The lowest energy per electron in the attractive Hubbard model on the Laves graph

Spin-½ electrons move on an infinite three-dimensional lattice with sites A, B, C and D in each cell. Each cell's bonds, with the far end's cell offset in brackets, are A–B, A–C, A–D, B–C(1,0,0), C–D(0,1,0), D–B(0,0,1). Each site has three bonds.

  H = −Σ_bonds t T_ij + Σ_sites U d_i,

with T_ij = Σ_σ (c†_iσ c_jσ + h.c.), n_i = n_i↑ + n_i↓ and d_i = n_i↑ n_i↓. Here t = 1 and U = −4. What is the least x = x_c for which H + xN ≥ 0 at every electron number N? Then −x_c is the infimum of the energy per electron.

Bounds are rounded outwards (lower ones down, upper ones up), and Lanczos's values of Δ up. Percentages come from the printed bounds.

A lower bound on x_c. A pair of energy Δ shows that x_c ≥ −Δ/2. At wave vector k the one-electron levels solve ε⁴ − 6ε² + (2 cos k₁ + 2 cos k₂ + 2 cos k₃ + 2 cos(k₁ + k₂ + k₃))ε + 3 − 2 cos(k₁ + k₂) − 2 cos(k₁ + k₃) − 2 cos(k₂ + k₃) = 0. Apply c†_A↑ c†_A↓ + c†_B↑ c†_B↓ + c†_C↑ c†_C↓ + c†_D↑ c†_D↓, summed over the cells R with phase exp(ik·R) at k = (0, 0, 0), to the empty lattice. Lanczos's recursion from this state has the diagonal elements −4, 0, 0, 0, 0 and squared couplings 12, 8, 8, 8. Two vectors give Δ = −2 − √(4 + 12) ≤ −6.0000, and further ones −6.3548, −6.4450 and −6.4721.
A larger basis has every configuration, up to translation, that H reaches in a few steps from a pair within one site. With 88 of them, the lowest Δ is about −6.445 at k = (0, 0, 0), −6.353 at (0, 0, π/2), −6.201 at (0, 0, π), −6.259 at (π/2, π/2, −π/2), −6.123 at (2π/3, 2π/3, 2π/3), −6.091 at (π, π, π/2) and −5.779 at (π, π, π). At k = (0, 0, 0) the proved bounds are:
steps | configurations | x_c is at least
1 | 16 | 3.0000
2 | 40 | 3.1774
3 | 88 | 3.2225
4 | 184 | 3.2360
6 | 516 | 3.2477
7 | 792 | 3.2488
One electron at k = (0, 0, 0) has energy at most −3.0000, so x_c ≥ 3, which is no better.

An upper bound. Spread the terms of one cell of H + xN over equivalent places in a cluster operator h. The whole is then a positive sum of symmetric copies of h, so if the empty state is lowest in each, it is an exact ground state. The table has the least x for which this was proved, with each type of term's total shared equally and with the shares optimized. All sites are equivalent. Sites are named by position, so B100 is site B of cell (1,0,0).
row | sites | bonds | equal weights | optimized | excess over 3.2488 | seconds
(a) | A000 B000 | 1 | 4.163 | 4.163 | 28% | <0.1
(b) | A000 B000 C000 | 2 | 4.148 | 3.887 | 20% | <0.1
(c) | A000 B000 C000 D000 | 3 | 4.341 | 3.733 | 15% | <0.1
(d) | A000 B000 C000 D000 B001 | 4 | 4.263 | 3.653 | 12% | 0.1
(e) | B000 A100 B100 C100 D100 D110 | 5 | 4.336 | 3.592 | 11% | 0.1
(f) | A000 B000 C000 D000 B001 D010 C100 | 6 | 4.210 | 3.567 | 9.8% | 0.6
(g) | A000 B000 A100 C100 A110 D110 B111 | 6 | 4.292 | 3.554 | 9.4% | 0.7
(h) | B010 C100 A110 B110 C110 D110 B111 D120 | 7 | 4.318 | 3.523 | 8.4% | 3

Row (a), with sites numbered from 1 as listed, has bonds 12. At x = 4.17, take
  h = −6 T_12 − 16(d_1 + d_2)/2 + 16.68(n_1 + n_2)/2.
With 1, 2, … electrons the lowest levels are all positive: about 2.34, 0.03, 11.02, 17.36. So x_c ≤ 4.17. The table's 4.163 has a separate certificate, not shown, with less rounded coefficients.

Row (b) has bonds 12 13. At x = 3.89, take
  h = −6(T_12 + T_13)/2 − 11.543 d_1 − 4.457(d_2 + d_3)/2 + 9.549 n_1 + 6.011(n_2 + n_3)/2.
The levels are all positive: about 0.92, 0.01, 2.37, 3.47, 11.27, 15.12. So x_c ≤ 3.89. The table's 3.887 has a separate certificate.

Row (d) has bonds 12 13 14 45. At x = 3.66, take
  h = −3.214(T_12 + T_13)/2 − 2.236 T_14 − 0.55 T_45 − 9.501 d_1 − 3.073(d_2 + d_3)/2 − 3.791 d_4 + 0.365 d_5 + 7.751 n_1 + 3.302(n_2 + n_3)/2 + 3.453 n_4 + 0.134 n_5.
The levels are all positive: about 0.006, 0.01, 0.16, 0.56, 1.76, 2.14, 3.86, 4.64, 10.86, 13.28. So x_c ≤ 3.66. The table's 3.653 has a separate certificate.

Row (e) has bonds 14 23 24 25 46. At x = 3.6, take
  h = −3.768(T_14 + T_23 + T_25 + T_46)/4 − 2.232 T_24 − 2.839(d_1 + d_3 + d_5 + d_6)/4 − 13.161(d_2 + d_4)/2 + 3.414(n_1 + n_3 + n_5 + n_6)/4 + 10.986(n_2 + n_4)/2.
The levels are all positive: about 0.26, 0.01, 0.46, 0.58, 1.23, 1.43, 2.09, 2.29, 4.54, 5.52, 10.73, 12.80. So x_c ≤ 3.6. The table's 3.592 has a separate certificate.

Row (h) is best, and equal weights reach only 4.148. Result: 3.2488 ≤ x_c ≤ 3.523. So no larger complex can lie more than 0.2742 per electron below the best of the trial states. The upper bound comes from row (h), by a separate certificate that is not shown.